The one-dimensional soft-Coulomb model of [Li–He–H]²⁺

Four electrons on a continuous line repel by w(r) = 1/√(r² + 1), in atomic units. Fixed nuclei of charges 3, 2 and 1 at x = −4, 0 and 4 attract each with v(x) = −3/√((x + 4)² + 1) − 2/√(x² + 1) − 1/√((x − 4)² + 1). E is the lowest triplet. Nuclear repulsion is not included.

Bounds, including those on v, orbital energies and Onsager's cost, are rounded outwards (lower ones down, upper ones up). Gaps and the percentage recovered come from the printed numbers.

Cutting the line at ±13 with Neumann conditions can only lower E, and v ≥ −0.544 outside. With one, two, three or four electrons out there, their repulsion dropped and the rest bounded as below, the energy is at least −7.130 − 0.544 = −7.674, −5.251 − 2 × 0.544 = −6.339, −2.974 − 3 × 0.544 = −4.606 or −4 × 0.544 = −2.176. So a lower bound for |x| < 13 holds on the whole line, up to −7.674.

At the nuclei, v(−4) = −3 − 2/√17 − 1/√65 = −3.609, v(0) = −3/√17 − 2 − 1/√17 = −2.970 and v(4) = −3/√65 − 2/√17 − 1 = −1.857. Inside the cuts, orbitals 1 to 6 have energies of at least −2.974, −2.511, −2.062, −1.718, −1.518, −1.253. Dropping w gives E ≥ −2 × 2.974 − 2.511 − 2.062 = −10.521.

Onsager: w is positive definite, so the four electrons with countercharges 1.7, 1.2 and 0.5 at −4, 0 and 4 have energy ≥ 0, self-terms included. In place of their repulsion, v becomes −1.3/√((x + 4)² + 1) − 0.8/√(x² + 1) − 0.5/√((x − 4)² + 1), at a cost of ½(4 + 1.7² + 1.2² + 0.5²)w(0) + 2.64w(4) + 0.85w(8) ≤ 5.036. The new levels inside the cuts give E ≥ −2 × 1.192 − 0.963 − 0.701 − 5.036 = −9.084, recovering 61% of w's effect (about 2.34).

A preliminary trial state gives E ≤ −8.17. Bazley's inequality w ≥ P[P(w + c)⁻¹P]⁻¹P − c holds for any projection P and shift c > 0. If P keeps the orbital products with energy under the cutoff −8.17 + 6c, all others stay at or above −8.17, and a finite matrix gives the bound. Projected singly, the pairs in the orbitals (1,1,2,3), even or odd under exchange, would trade means for harmonic means:
pair | number | ⟨w⟩ | 1/⟨1/(w + 0.02)⟩ − 0.02
(1,1) even | 1 | 0.776 | 0.714
(1,2) odd | 1.5 | 0.321 − 0.019 ≈ 0.302 | 0.273
(1,2) even | 0.5 | 0.321 + 0.019 ≈ 0.340 | 0.286
(1,3) odd | 1.5 | 0.532 − 0.076 ≈ 0.456 | 0.375
(1,3) even | 0.5 | 0.532 + 0.076 ≈ 0.608 | 0.444
(2,3) odd | 1 | 0.444 − 0.078 ≈ 0.366 | 0.300
First order is about −10.521 + 0.776 + 1.5 × 0.302 + 0.5 × 0.340 + 1.5 × 0.456 + 0.5 × 0.608 + 0.366 ≈ −7.768. The cutoff −8.05 keeps 102 triplets and gives −8.199. The best trial state's main configurations in the first eight orbitals have these uncertified weights.
orbitals | energy | in that matrix's lowest state | in the best trial state
(1,1,2,4) | −2 × 2.974 − 2.511 − 1.718 = −10.177 | 0.4761 | 0.4717
(1,1,2,5) | −2 × 2.974 − 2.511 − 1.518 = −9.977 | 0.3553 | 0.3577
(1,1,2,3) | −2 × 2.974 − 2.511 − 2.062 = −10.521 | 0.0914 | 0.0903
(1,1,2,6) | −2 × 2.974 − 2.511 − 1.253 = −9.712 | 0.0339 | 0.0334
(1,1,3,5) | −2 × 2.974 − 2.062 − 1.518 = −9.528 | 0.0103 | 0.0105
(1,2,3,4) | −2.974 − 2.511 − 2.062 − 1.718 = −9.265 | 0.0068 | 0.0064
(1,1,3,4) | −2 × 2.974 − 2.062 − 1.718 = −9.728 | 0.0060 | 0.0059
all others | – | 0.0202 | 0.0241

Rayleigh–Ritz with walls at ±13 gives upper bounds, and gaps are relative to w's effect, 2.34.
c | cutoff | Neumann states | lower | upper | gap | time
0.02 | −8.05 | 102 | −8.199 | −8.173 | 1.1% | 70 ms
0.15 | −7.27 | 287 | −8.1865 | −8.1766 | 0.42% | 0.12 s
0.3 | −6.37 | 742 | −8.1821 | −8.1777 | 0.19% | 0.34 s
So −8.1821 ≤ E ≤ −8.1777. The trial state has ⟨Σw⟩ ≈ 1.90 and largest natural occupations 1.992, 0.999, 0.998, 0.008, with 2.003, 1.113 and 0.884 electrons nearest to x = −4, 0 and 4.

Moving the three nuclei gives:
spacings | nuclear repulsion | that plus E
3, 3 | 8w(3) + 3w(6) = 3.0230 | [−5.8050, −5.8007]
3.5, 3.5 | 8w(3.5) + 3w(7) = 2.6220 | [−5.8475, −5.8434]
4, 4 | 8w(4) + 3w(8) = 2.31239 | [−5.8698, −5.8653]
4.5, 4.5 | 8w(4.5) + 3w(9) = 2.0667 | [−5.8852, −5.8775]
5.5, 5.5 | 8w(5.5) + 3w(11) = 1.7027 | [−5.9038, −5.8952]
The total falls at each step outwards.